Delsarte–Yudin bounds for 74 particles on the sphere S² with the Gaussian core exp(−25r²)

N = 74 classical particles lie on the unit sphere in ℝ³, and r is the chord between two. The energy E sums exp(−25r²) over all 2701 pairs, and E₀ is its minimum.

Bounds are rounded outwards (lower ones down, upper ones up). Gaps come from the printed bounds, and shares of the gap are rounded so that they add up.

With t = x·y = 1 − r²/2, a pair has f(t) = exp(50t − 50). The zonal polynomials of S² are P₁ = t, P₂ = (3t² − 1)/2, P₃ = (5t³ − 3t)/2, P₄ = (35t⁴ − 30t² + 3)/8, P₅ = (63t⁵ − 70t³ + 15t)/8, P₆ = (231t⁶ − 315t⁴ + 105t² − 5)/16, … By the addition theorem, each structure factor S_k = 1 + (1/37) Σ_pairs P_k(t) is a sum of squares. For h = Σ c_k P_k,
E = 2738 c₀ − 37 h(1) + Σ_pairs (f − h) + 37 Σ_(k≥1) c_k S_k,
so E₀ ≥ 2738 c₀ − 37 h(1) if h ≤ f and c₁, c₂, … ≥ 0.

Where should h touch f? The uniform moments are ⟨t^j⟩ = 0, 1/3, 0, 1/5, 0, 1/7, 0, 1/9, 0, … If S₁ to S_m vanished, a particle's 73 partners would have Σ t^j = 74⟨t^j⟩ − 1 = −1, 71/3, −1, 69/5, −1, 67/7, −1, 65/9, −1, … up to j = m. Rule m, the Gauss or Radau quadrature for these sums, puts w partners at each root t of a polynomial. As f's derivatives are nonnegative, its Hermite interpolant there is an h ≤ f. Each has c_k ≥ 0, and proves E₀ ≥ 37 Σ w f. The last column is the rule's own 1 + Σ w P_(m+1)(t), which no real configuration can make negative. The table skips some m, and its entries are calculated from the unrounded t and w.
m | polynomial | t (w) | f(t) | lower bound | S_(m+1)
1 | 73t + 1 | −0.014 (73) | 9.7×10⁻²³ | 2×10⁻¹⁹ | −35
2 | (t + 1)(54t − 17) | −1 (18.24), 0.315 (54.76) | 3.7×10⁻⁴⁴, 1.3×10⁻¹⁵ | 2×10⁻¹² | −39
3 | 105t² + 3t − 34 | −0.584 (36.46), 0.555 (36.54) | 4.1×10⁻³⁵, 2.166×10⁻¹⁰ | 2×10⁻⁷ | −27
4 | (t + 1)(85t² − 31t − 17) | −1 (8.1), −0.301 (37.36), 0.665 (27.55) | 3.7×10⁻⁴⁴, 5.7×10⁻²⁹, 5.400×10⁻⁸ | 5×10⁻⁵ | −28
5 | 325t³ + 15t² − 189t − 3 | −0.778 (20.23), −0.016 (32.38), 0.748 (20.4) | 2.4×10⁻³⁹, 8.7×10⁻²³, 3.356×10⁻⁶ | 0.002 | −22
7 | 1015t⁴ + 70t³ − 840t² − 30t + 81 | −0.864 (12.63), −0.352 (23.69), 0.316 (23.72), 0.831 (12.95) | 3.4×10⁻⁴¹, 4.4×10⁻³⁰, 1.4×10⁻¹⁵, 0.0002119 | 0.10 | −18
11 | 4389t⁶ + 693t⁵ − 5670t⁴ − 630t³ + 1785t² + 105t − 80 | −0.935 (6.14), −0.672 (12.94), −0.262 (16.8), 0.202 (16.86), 0.616 (13.18), 0.892 (7.07) | 9.8×10⁻⁴³, 5.0×10⁻³⁷, 4.0×10⁻²⁸, 4.7×10⁻¹⁸, 4.487×10⁻⁹, 0.004567 | 1.194 | −12
14 | degree 8 | −1 (1.05), −0.898 (6.25), …, 0.374 (12.71), 0.684 (9.98), 0.902 (5.98) | 3.7×10⁻⁴⁴, 6.2×10⁻⁴², …, 2.570×10⁻¹⁴, 1.394×10⁻⁷, 0.007561 | 1.672 | −1.9
15 | degree 8 | −0.975 (2.44), −0.858 (6.32), …, 0.380 (12.48), 0.686 (9.89), 0.902 (5.96) | 1.3×10⁻⁴³, 4.6×10⁻⁴¹, …, 3.476×10⁻¹⁴, 1.510×10⁻⁷, 0.007622 | 1.680 | 11
At m = 16, the rule has a root outside (−1, 1). Rule 15 has S₁₇ = 10, S₁₈ = −9.2, S₁₉ = 0.20, S₂₀ = 0.19, S₂₁ = −0.55.

Rule 15 violates S₁₈ ≥ 0. Linear programs go further, with h ≤ f proved in interval arithmetic.
degree | k > 15 held at S_k ≈ 0 | nearest shells t (w) with w ≥ 0.01, uncertified | lower bound | next S_k ≤ −0.002 (k ≤ 40) | seconds
18 | 18 | 0.382 (12.37), 0.686 (9.86), 0.902 (5.95) | 1.681 | S₁₉ = −8.6 | 0.07
19 | 18, 19 | 0.388 (12.01), 0.687 (9.79), 0.903 (5.95) | 1.684 | S₂₀ = −7.3 | 0.08
20 | 18, 19, 20 | 0.41 (9.97), 0.689 (9.6), 0.903 (5.93) | 1.691 | S₂₁ = −4.5 | 0.09
21 | 17, 18, 19, 20, 21 | 0.454 (6), 0.692 (9.35), 0.903 (5.91) | 1.697 | S₂₂ = −4.8 | 0.1
40 | 17, 18, 19, 20, 21, 22, 23, 24, 25, 26, 29, 30, 31, 34, 35, 36, 37, 38, 39, 40 | 0.632 (5.11), 0.719 (5.54), 0.904 (5.81) | 1.726 | – | 0.2

The best of 1000 numerical descents has, numerically, the point group C2, 37 kinds of site and the Delaunay coordinations 5 (×12), 6 (×62), with t from −1 to 0.919. Its verified energy gives 1.726 ≤ E₀ ≤ 1.889. Relative to the upper bound, the gap is 100% at degree 1, 100% at 2, 100% at 3, 100% at 4, 100% at 5, 95% at 7, 37% at 11, 11% at 14, 11% at 15, 11% at 18, 11% at 19, 10% at 20, 10% at 21 and 8.6% at 40.

Of the remaining gap of 0.163, Σ (f − h) supplies 58.1% (all shares are uncertified, and from unrounded values). Here the trial's pairs are assigned to the relaxed optimum's nearest shell in t, for the first 7 of 18:
r | partners, relaxed | partners, trial | share of gap
0.439 | 5.81 | 5.84 | 53.5%
0.750 | 5.54 | 5.54 | 4.1%
0.857 | 5.11 | 5.46 | 0.4%
1.107 | 9.60 | 8.11 | 0.1%
1.206 | 0.94 | 2.68 | under 0.1%
1.243 | 3.30 | 3.57 | under 0.1%
1.401 | 6.56 | 4.95 | under 0.1%
The S_k supply 41.9%, with 22.0% from those that the next table leaves out. Forbidding P_k at degree 40 adds the last column to the relative gap. A 0 means zero within the solvers' tolerance.
k | c_k | relaxed S_k | trial S_k | share of gap | loss
1 | 0.00838 | 0 | 4.7×10⁻⁶ | under 0.1% | 91%
2 | 0.0132 | 0 | 0.00096 | 0.3% | 91%
13 | 0.00137 | 0 | 0.037 | 1.2% | 13%
14 | 0.000397 | 0 | 0.33 | 3.0% | 2.5%
15 | 0 | 1.8 | 4.1 | 0% | 0
16 | 0 | 12 | 6.7 | 0% | 0
17 | 0.000201 | 0 | 1.2 | 5.6% | 0.33%
18 | 0.000440 | 0 | 0.53 | 5.4% | 1.3%
19 | 0.000609 | 0 | 0.32 | 4.4% | 1.1%

No slack term can exceed the gap, so a ground state has every r ≥ 0.23 (by interval bounds on the last f − h; the trial's least is 0.402).